Local energies of the transverse-field Ising ladder

Each cell n ∈ ℤ has two spins ½, with Pauli matrices (Xₙ, Yₙ, Zₙ) and (X′ₙ, Y′ₙ, Z′ₙ), and

H = Σₙ [−ZₙZₙ₊₁ − Z′ₙZ′ₙ₊₁ − 0.25 ZₙZ′ₙ − 0.75 (Xₙ + X′ₙ)].

Bound the ground-state energy per cell, e, by Barta's inequality with Jastrow functions.

Bounds are rounded outwards (lower ones down, upper ones and ⟨H⟩ up), but a fraction's decimal after ≈ is rounded to the nearest. Gaps come from the printed bounds.

No off-diagonal element in the z basis is positive. The ground state is then nonnegative, so for any ψ > 0, e is an average of the local energy Hψ/ψ per cell over configurations, and at least its minimum. A pattern lists the sites in the order 1, 1′, 2, … and repeats.

For ψ = 1 the local energy is −3.75 on ↑↑, −3.25 on ↑↓, −1.5 on ↑↑↑↓, 0.25 on ↑↑↓↓ and −2.25 on ↑↑↑↑↑↓, and a search of all patterns finds nothing lower than −3.75.

For ψ = Πₙ u^((1/2) (ZₙZ′ₙ + Z′ₙZₙ₊₁)), lowering Zₙ multiplies ψ by u^(−Z′ₙ₋₁ − Z′ₙ); lowering Z′ₙ, by u^(−Zₙ − Zₙ₊₁) (with the values before the move).

pattern | local energy | at u = 13/12
↑↑ | −2.25 − 1.5u⁻² | −3.5281
↑↓ | −1.75 − 1.5u² | −3.5104
↑↑↑↓ | −0.75 − 0.375(u⁻² + u²) | −1.5096
↑↑↓↓ | 0.25 | 0.2500
↑↑↑↑↑↓ | −1.25 − 0.75u⁻² − 0.25u² | −2.1825

Each piece of the local energy depends on at most three consecutive spins, so a configuration is a path through overlapping words, and the lowest is a cycle. The table shows a few, including the lowest from a search of them all, the pattern ↑↑, so e ≥ −2385/676 ≈ −3.5281.

For ψ = Πₙ u^((1/2) (ZₙZ′ₙ + Z′ₙZₙ₊₁)) v^((1/2) (ZₙZₙ₊₁ + Z′ₙZ′ₙ₊₁)), lowering Zₙ multiplies ψ by u^(−Z′ₙ₋₁ − Z′ₙ) v^(−Zₙ₋₁ − Zₙ₊₁); lowering Z′ₙ, by u^(−Zₙ − Zₙ₊₁) v^(−Z′ₙ₋₁ − Z′ₙ₊₁).

pattern | local energy | at u = 5/4, v = 5/3
↑↑ | −2.25 − 1.5u⁻²v⁻² | −2.5956
↑↓ | −1.75 − 1.5u²v⁻² | −2.5938
↑↑↑↓ | −0.375(u⁻²v² + u²v²) − 0.75v⁻² | −2.5643
↑↑↓↓ | 1.75 − 1.5v² | −2.4167

With words of five spins, the search finds no cycle below the pattern ↑↑, so e ≥ −2.5956.

For ψ = Πₙ u^((1/2) (ZₙZ′ₙ + Z′ₙZₙ₊₁)) v^((1/2) (ZₙZₙ₊₁ + Z′ₙZ′ₙ₊₁)) w^((1/2) (ZₙZ′ₙ₊₁ + Z′ₙZₙ₊₂)) t^((1/2) (ZₙZₙ₊₂ + Z′ₙZ′ₙ₊₂)), lowering Zₙ multiplies ψ by u^(−Z′ₙ₋₁ − Z′ₙ) v^(−Zₙ₋₁ − Zₙ₊₁) w^(−Z′ₙ₋₂ − Z′ₙ₊₁) t^(−Zₙ₋₂ − Zₙ₊₂); lowering Z′ₙ, by u^(−Zₙ − Zₙ₊₁) v^(−Z′ₙ₋₁ − Z′ₙ₊₁) w^(−Zₙ₋₁ − Zₙ₊₂) t^(−Z′ₙ₋₂ − Z′ₙ₊₂).

pattern | local energy | at u = 7/6, v = 13/9, w = 12/11, t = 16/13
↑↑ | −2.25 − 1.5u⁻²v⁻²w⁻²t⁻² | −2.5430
↑↓ | −1.75 − 1.5u²v⁻²w²t⁻² | −2.5188
↑↑↑↓ | −0.375(u⁻²v²w⁻²t⁻² + u²v²w²t⁻²) − 0.75v⁻²t⁻² | −1.3928
↑↑↓↓ | 1.75 − 1.5v²t⁻² | −0.3160
↑↑↑↑↑↓ | −0.75 − 0.25(u⁻²v⁻²w²t⁻² + u²v²w²t²) − 0.5(u⁻²w⁻² + v⁻²w⁻²t⁻²) | −2.5406

With words of nine spins, the search finds no cycle below the pattern ↑↑, so e ≥ −2.5430.

A matrix-product state of bond dimension 16 gives e ≤ −2.5053. Each row below optimizes one factor for every product of z components of its type and of even degree. Distances count places in the order above. The factors printed above were simplified, so a row of the same type can do better. A gap is the distance to −2.5053 as a fraction of |e| ≈ 2.5053.

products | factors | e ≥ | gap | some lowest patterns | ⟨H⟩ in ψ | time
pairs, distance ≤ 1 | 2 | −3.521 | 41% | ↑↑, ↓↑ | −1.524 | 0.01 s
pairs, distance ≤ 2 | 4 | −2.591 | 3.4% | ↑↑, ↓↑, ↑↑↑↓ | −2.255 | 0.01 s
pairs, distance ≤ 3 | 6 | −2.591 | 3.4% | ↑↑, ↓↑, ↑↑↑↓ | −2.282 | 0.01 s
pairs, distance ≤ 4 | 8 | −2.542 | 1.5% | ↑↑, ↑↓, ↓↑ | −2.372 | 0.07 s
pairs, distance ≤ 5 | 10 | −2.542 | 1.5% | ↑↑, ↑↓, ↓↑ | −2.384 | 0.06 s
pairs, distance ≤ 6 | 12 | −2.533 | 1.1% | ↑↑, ↑↓, ↓↑ | not computed | 0.3 s
degree ≤ 4, distance ≤ 3 | 8 | −2.588 | 3.3% | ↑↑, ↑↓, ↓↑ | −2.290 | 0.03 s
degree ≤ 4, distance ≤ 4 | 16 | −2.518 | 0.51% | ↑↑, ↑↓, ↓↑ | −2.413 | 0.1 s

So local energies and that state give −2.518 ≤ e ≤ −2.5053. The lower bound comes from the optimized factors of the row “degree ≤ 4, distance ≤ 4”, by a separate certificate that is not printed. For comparison, locally translation-invariant density matrices on seven spins give e ≥ −2.5103 (0.3 s), a gap of 0.0050, which is 2.5 times narrower than the 0.0127 of local energies. Altogether, with those density matrices, −2.5103 ≤ e ≤ −2.5053.